Ground state of a quantum graph with one independent loop and seven Dirichlet ends

The wires are AB, AK, BC, BD, DE, DG, EF, FH, GI, IJ, IK, AO, EO, FO, GO, HO, HO, KO of length 1. On each, the Hamiltonian is −d²/dx². At an end marked O, ψ = 0. At the vertices A to K, ψ is continuous and its outgoing slopes add up to zero. Bound the lowest level λ₁.

Bounds are rounded outwards (lower ones down, upper ones up), and the tabulated energies are rounded up. Gaps come from the printed bounds.

The total length is 18, and cutting BC or IJ would isolate a part from O, so rearrangement onto an interval with one free end gives λ₁ ≥ π²/1296 ≥ 0.00761.

The torsion function w solves −w″ = 1. Its vertex values, named after the vertices, obey Σ(own − neighbour's)/ℓ = Σℓ/2, summed over a vertex's wires, of lengths ℓ:

6A − 2B − 2K = 3
−2A + 6B − 2C − 2D = 3
−2B + 2C = 1
−2B + 6D − 2E − 2G = 3
−2D + 6E − 2F = 3
−2E + 6F − 2H = 3
−2D + 6G − 2I = 3
−2F + 6H = 3
−2G + 6I − 2J − 2K = 3
−2I + 2J = 1
−2A − 2I + 6K = 3

So (A, B, C, D, E, F, G, H, I, J, K) = (1143, 1718, 1920, 1485, 912, 645, 1219, 417, 1566, 1768, 1105)/404.

wire | ℓ | w, with x from the first end | maximum | ∫w | ∫w²
AB | 1 | 1143/404 + 777x/404 − x²/2 | 4.252 at B | 3.624 | 13.30
AK | 1 | 1143/404 + 41x/101 − x²/2 | 2.912 at x = 41/101 | 2.866 | 8.21
BC | 1 | 859/202 + x − x²/2 | 4.752 at C | 4.586 | 21.05
BD | 1 | 859/202 − 31x/404 − x²/2 | 4.252 at B | 4.047 | 16.41
DE | 1 | 1485/404 − 371x/404 − x²/2 | 3.676 at D | 3.050 | 9.47
DG | 1 | 1485/404 − 16x/101 − x²/2 | 3.676 at D | 3.430 | 11.80
EF | 1 | 228/101 − 65x/404 − x²/2 | 2.257 at E | 2.010 | 4.08
FH | 1 | 645/404 − 13x/202 − x²/2 | 1.597 at F | 1.398 | 1.98
GI | 1 | 1219/404 + 549x/404 − x²/2 | 3.876 at I | 3.530 | 12.52
IJ | 1 | 783/202 + x − x²/2 | 4.376 at J | 4.210 | 17.74
IK | 1 | 783/202 − 259x/404 − x²/2 | 3.876 at I | 3.389 | 11.60
AO | 1 | 1143/404 − 941x/404 − x²/2 | 2.829 at A | 1.498 | 2.91
EO | 1 | 228/101 − 355x/202 − x²/2 | 2.257 at E | 1.212 | 1.90
FO | 1 | 645/404 − 443x/404 − x²/2 | 1.597 at F | 0.882 | 0.99
GO | 1 | 1219/404 − 1017x/404 − x²/2 | 3.017 at G | 1.592 | 3.29
HO | 1 | 417/404 − 215x/404 − x²/2 | 1.032 at H | 0.599 | 0.45
HO | 1 | 417/404 − 215x/404 − x²/2 | 1.032 at H | 0.599 | 0.45
KO | 1 | 1105/404 − 903x/404 − x²/2 | 2.735 at K | 1.451 | 2.73

For a positive function, the least value of −w″/w is a lower bound (Barta), so λ₁ ≥ 1/max w ≥ 0.2104. As a trial state, w gives λ₁ ≤ ∫w/∫w² ≈ 43.97/140.9, at most 0.3121.

Grounding one more vertex (ψ = 0 there) gives a lowest level of at most λ₂. The new torsion function peaks at 3.427 for A, 3.450 for B, 3.890 for C, 16/5 for D, 4 for E, 4.538 for F, 3.630 for G, 4.699 for H, 147/38 for I, 4.295 for J and 19/5 for K. With D grounded it has A = 9/5, B = 19/10, C = 12/5, E = 6/7, F = 15/14, G = 7/5, H = 6/7, I = 27/10, J = 16/5, K = 2 and peaks at J, so Barta gives λ₂ ≥ 0.312.

With more digits, the energy of w is 43.97277/140.8985 ≈ 0.3120883, and its variance is 18/140.8985 − 0.3120883² ≈ 0.030352. Temple's inequality needs λ₂ above that energy, so 0.312 is of no use with w. Each further step solves −v″ = w and replaces w by v. The table gives its energy and variance, and Temple's bound both with λ₂ ≥ 0.312 and with λ₂ ≥ 0.626, which an exact count of levels proves.

step | upper | variance | lower, with 0.312 | with 0.626 | smaller gap/upper | time so far
1 | 0.31209 | 0.030352 | no bound | 0.2153 | 31% | <1 ms
2 | 0.29559 | 0.000925 | 0.2392 | 0.2927 | 0.98% | 3 ms
3 | 0.29457 | 6.345×10⁻⁵ | 0.29092 | 0.29437 | 0.068% | 6 ms
4 | 0.294488 | 4.87×10⁻⁶ | 0.294209 | 0.294473 | 0.0051% | 8 ms